Weighted clusters for a compass-type model on the J₁–J₂–J₃ square lattice, K = (−1, −0.8, −0.6)

Spins 1/2 with Pauli matrices σ = (X, Y, Z) sit on the infinite J₁–J₂–J₃ square lattice. Its 2D cell has one site (A), and A(1,0) is A shifted by (1,0) cells. Each cell's six bonds form three symmetry classes:
class 1, K₁ = −1: x-bonds A–A(1,0), A–A(0,1) (first neighbours, making a connected net)
class 2, K₂ = −0.8: x-bonds A–A(1,1), A–A(1,−1) (second neighbours, making separate nets)
class 3, K₃ = −0.6: y-bonds A–A(2,0), A–A(0,2) (third neighbours, making separate nets)
H = Σ K σᵞᵢσᵞⱼ counts each bond once. Here γ is the bond's own axis. Bound the ground-state energy per site, e.

Bounds are rounded outwards (lower ones down, upper ones up). Gaps and percentages come from the printed numbers.

Let k₁, k₂, k₃ be the means of ⟨σᵞσᵞ⟩ over each class. Then e = −2k₁ − 1.6 k₂ − 1.2 k₃. A site's half of its bonds splits by axis into anticommuting sums, with norms (3.6, 1.2) at A. Their squares add, so e ≥ −√(3.6² + 1.2²) ≥ −3.7948.

Any state bounds e from above. These repeat a unit along the given cell vectors, perhaps with commuting or disjoint gates on top, so that interval arithmetic can evaluate them on the infinite lattice.
optimized unit | repeated by | e ≤
one unentangled spin | (1,0) (0,1) | −3.6 + 10⁻⁶
one spin with 6 commuting gates exp(−iθSᶻSᶻ), one a bond, in local axes | (1,0) (0,1) | −3.6249
one 16-site cluster | (4,0) (1,4) | −3.6125
one 15-site cluster joined by three 4-site and one 3-site gate | (4,1) (1,4) | −3.6141

For Anderson's cluster bound, spread one cell's total couplings, −2 for k₁, −1.6 for k₂ and −1.2 for k₃, over the matching terms in a cluster, to make an operator W. Averaged over its symmetry copies, ⟨W⟩ = e in the ground state, so e ≥ λ for its lowest eigenvalue λ. The weights can be tuned, and other terms added with weights that cancel over equivalent places, since neither changes that average. These are five of 38 clusters tried with tuned weights, each the best trade-off of bound and simplicity in its size range, except III, picked as a weaker contrast:
I, a triangle with three of its 18 neighbours: A, A(1,0), A(0,−1), A(1,−1), A(1,1), A(−1,−1)
II, a triangle with four of its 18 neighbours: A, A(1,0), A(0,−1), A(1,−1), A(−1,1), A(1,1), A(−1,−1)
III, a tetrahedron with four of its 21 neighbours: A, A(2,0), A(1,1), A(1,−1), A(0,1), A(0,−1), A(2,1), A(2,−1)
IV, a tetrahedron with seven of its 20 neighbours: A, A(1,0), A(−1,0), A(0,−1), A(0,−2), A(1,−1), A(−1,−1), A(1,1), A(−1,1), A(2,0), A(−2,0)
V, A with its twelve neighbours: A, A(1,0), A(−1,0), A(0,1), A(0,−1), A(1,1), A(1,−1), A(−1,1), A(−1,−1), A(2,0), A(−2,0), A(0,2), A(0,−2)

The table has certified lower bounds on e, with the number of free weights in brackets. The gap is from a row's best bound to the best trial state's energy, relative to that energy's magnitude, 3.6249.
cluster | sites | bonds by class | equal weights | tuned weights | added pair terms | added four-site terms | gap | seconds
I | 6 | 6+4+2 | −3.8016 | −3.6566 (4) | −3.6566 (12) | −3.6566 (30) | 0.87% | 0.3
II | 7 | 6+5+4 | −3.7577 | −3.6536 (6) | −3.6522 (24) | not run | 0.75% | 0.4
III | 8 | 8+4+6 | −3.7024 | −3.6819 (1) | −3.6591 (3) | −3.6589 (6) | 0.94% | 0.8
IV | 11 | 12+12+8 | −3.6717 | −3.6385 (16) | −3.6377 (69) | not run | 0.35% | 43
V | 13 | 16+16+10 | −3.6612 | −3.6295 (6) | −3.6288 (24) | not run | 0.11% | 10
On V, tuned weights close 87% of the gap from −3.6612 and added pair terms 1.9%.

Number the sites of I from 1 to 6. Each row's terms share its weight evenly.
for | terms | equal weight | mean in a ground state of that W | tuned weight
k₁ | 1–2, 1–3 | −2/3 | 1.000 | 2.389
k₁ | 2–4, 3–4 | −2/3 | 0.894 | −4.094
k₁ | 2–5, 3–6 | −2/3 | 0.939 | −0.295
k₂ | 1–4 | −0.4 | 0.894 | −2.244
k₂ | 1–5, 1–6 | −0.8 | 0.939 | −0.295
k₂ | 2–3 | −0.4 | 1.000 | 0.939
k₃ | 4–5, 4–6 | −1.2 | 0.337 | −1.2
Equal weights let k₁ be 0.894 on 2–4 but 1.000 on the equivalent 1–2. Tuning gives these two terms the weights −2.0 and 1.2, and both means become 0.982 in a mixture of the tuned W's lowest states. With these rounded weights, interval Cholesky factorization proves W ≥ −3.6576, so e ≥ −3.6576. The table's −3.6566 comes from a separate certificate, with the weights tuned to seven decimals.

The best lower bound is the table's entry for V with added pair terms, whose certificate isn't printed. So −3.6288 ≤ e ≤ −3.6249, which is 0.0249 to 0.0288 below the unentangled state's −3.6. Diagonalizing 16 sites with periods (3,2) (2,−4) gives an uncertified −3.6269.
uncertified mean | optimum of cluster V | best trial state | difference × coefficient in e
k₁ | 0.9907 | 0.9931 | −0.0048
k₂ | 0.9907 | 0.9931 | −0.0038
k₃ | 0.0517 | 0.0415 | 0.0122
The last column adds up to 0.0036, which differs from cluster V's gap of 0.0039 as its optimum's means are only approximate.

Retuning cluster IV, without added terms, at other values of K₃ gives these bounds, beside its uncertified means:
K₃ | e ≥ | k₁ | k₂ | k₃
−1.2 | −3.7918 | 0.92 | 0.92 | 0.20
−1 | −3.7230 | 0.95 | 0.95 | 0.15
−0.8 | −3.6731 | 0.97 | 0.97 | 0.10
−0.4 | −3.6162 | 1.00 | 0.99 | 0.04
−0.2 | −3.6039 | 1.00 | 1.00 | 0.02
0.2 | −3.6039 | 1.00 | 1.00 | −0.02
Used as a trial state at another K₃, the original ground state has energy e + (2k₃)(K₃ + 0.6), which can't be below that row's bound. Since e ≤ −3.6249, K₃ = −0.2 gives k₃ ≥ (−3.6039 + 3.6249)/0.8 ≥ 0.026 and K₃ = −0.8 gives k₃ ≤ (−3.6731 + 3.6249)/(−0.4) ≤ 0.121.